Particular solutions in a convex hexagon

The vertices are A(0, 0), B(7, 2), C(8, 4), D(6, 7), E(4, 7) and F(0, 4), anticlockwise. Enclose the lowest eigenvalues of the continuum −∇² with hard walls.

Bounds are rounded outwards (lower ones down, upper ones up), and the relative error ε is rounded up.

In polar coordinates about a corner, with θ = 0 on the next side and continuous across the polygon, write [ν] = J_ν(0.754r) sin νθ. If ν is a multiple of 180°/angle, this vanishes on both adjacent sides. The sum u of the terms below solves −∇²u = 0.754²u exactly, and is fitted to be small on the walls. Every fit starts from an accurate finite-element estimate of the level.

corner | angle | terms | r, θ at (4, 4) | value there
A | 74.05° | 1.89[2.431] | 5.657, 29.1° | 0.7096
B | 132.51° | 1.62[1.358] + 1.53[2.717] + 8.5[4.075] | 3.606, 82.9° | 0.1243
C | 119.74° | 1.78[1.503] + 2.69[3.006] + 6.25[4.510] | 4.000, 56.3° | 0.5276
D | 123.69° | 0.96[1.455] + 2.05[2.911] + 0.96[4.366] | 3.606, 56.3° | 0.5895
E | 143.13° | 0.16[1.258] − 2.48[2.515] + 0.1[3.773] | 3.000, 53.1° | −0.4169
F | 126.87° | 1.56[1.419] + 2.94[2.838] − 2.88[4.256] | 4.000, 90.0° | −0.5314

side | u at its midpoint, corner by corner | proved bound on its size along the side
AB | −0.028 − 0.658 − 0.782 + 1.502 = 0.034 | 0.040
BC | −0.0580 − 0.2369 + 0.9265 − 0.6158 = 0.0158 | 0.020
CD | −0.398 + 1.590 + 0.809 − 1.990 = 0.011 | 0.031
DE | −0.416 − 0.044 + 1.211 − 0.722 = 0.029 | 0.037
EF | 0.524 − 1.926 + 0.453 + 0.957 = 0.008 | 0.037
FA | 2.6397 − 2.2225 − 0.0122 − 0.4088 = −0.0038 | 0.019

On the disc of radius 2.4 about (4, 4), the angular mean of u is 1.003 J₀(0.754r), whose square integrates to 1.003²π×2.4²(J₀² + J₁²), with J₀ = 0.334 and J₁ = 0.582 at the rim. So ‖u‖ ≥ 2.86. Then ε = (wall maximum)√area/‖u‖ ≤ 0.040√37/2.86 ≤ 0.086, and Moler–Payne puts a level between 0.754²/(1 ± ε), in [0.523, 0.623]. It is λ₁, since finite elements prove λ₂ ≥ 1.09. Longer sums, with the wavenumber refitted, give:

terms | relative error ε | lower | upper | time
24 | 0.0035 | 0.5677 | 0.5718 | 0.2 s
32 | 0.00021 | 0.56964 | 0.56988 | 0.2 s
40 | 2.8×10⁻⁵ | 0.569743 | 0.569776 | 0.3 s
48 | 2.4×10⁻⁶ | 0.5697583 | 0.5697611 | 0.3 s

With one corner left out and all 40 terms placed at the others, ε is 0.015 without E (ν = 1.258), 0.012 without B (ν = 1.358), 0.011 without F (ν = 1.419), 0.0069 without D (ν = 1.455), 0.0052 without C (ν = 1.503) and 0.00026 without A (ν = 2.431).

Higher levels are enclosed in the same way, and numbered by finite-element bounds on their neighbours.

level | the one before ≤ | the next ≥ | ε, 48 terms | enclosure
2 | 0.570 | 1.68 | 3.8×10⁻⁶ | 1.1067424 to 1.1067509
3 | 1.11 | 1.90 | 5.1×10⁻⁶ | 1.704178 to 1.704196
4 | 1.71 | 2.41 | 2.2×10⁻⁵ | 1.930420 to 1.930506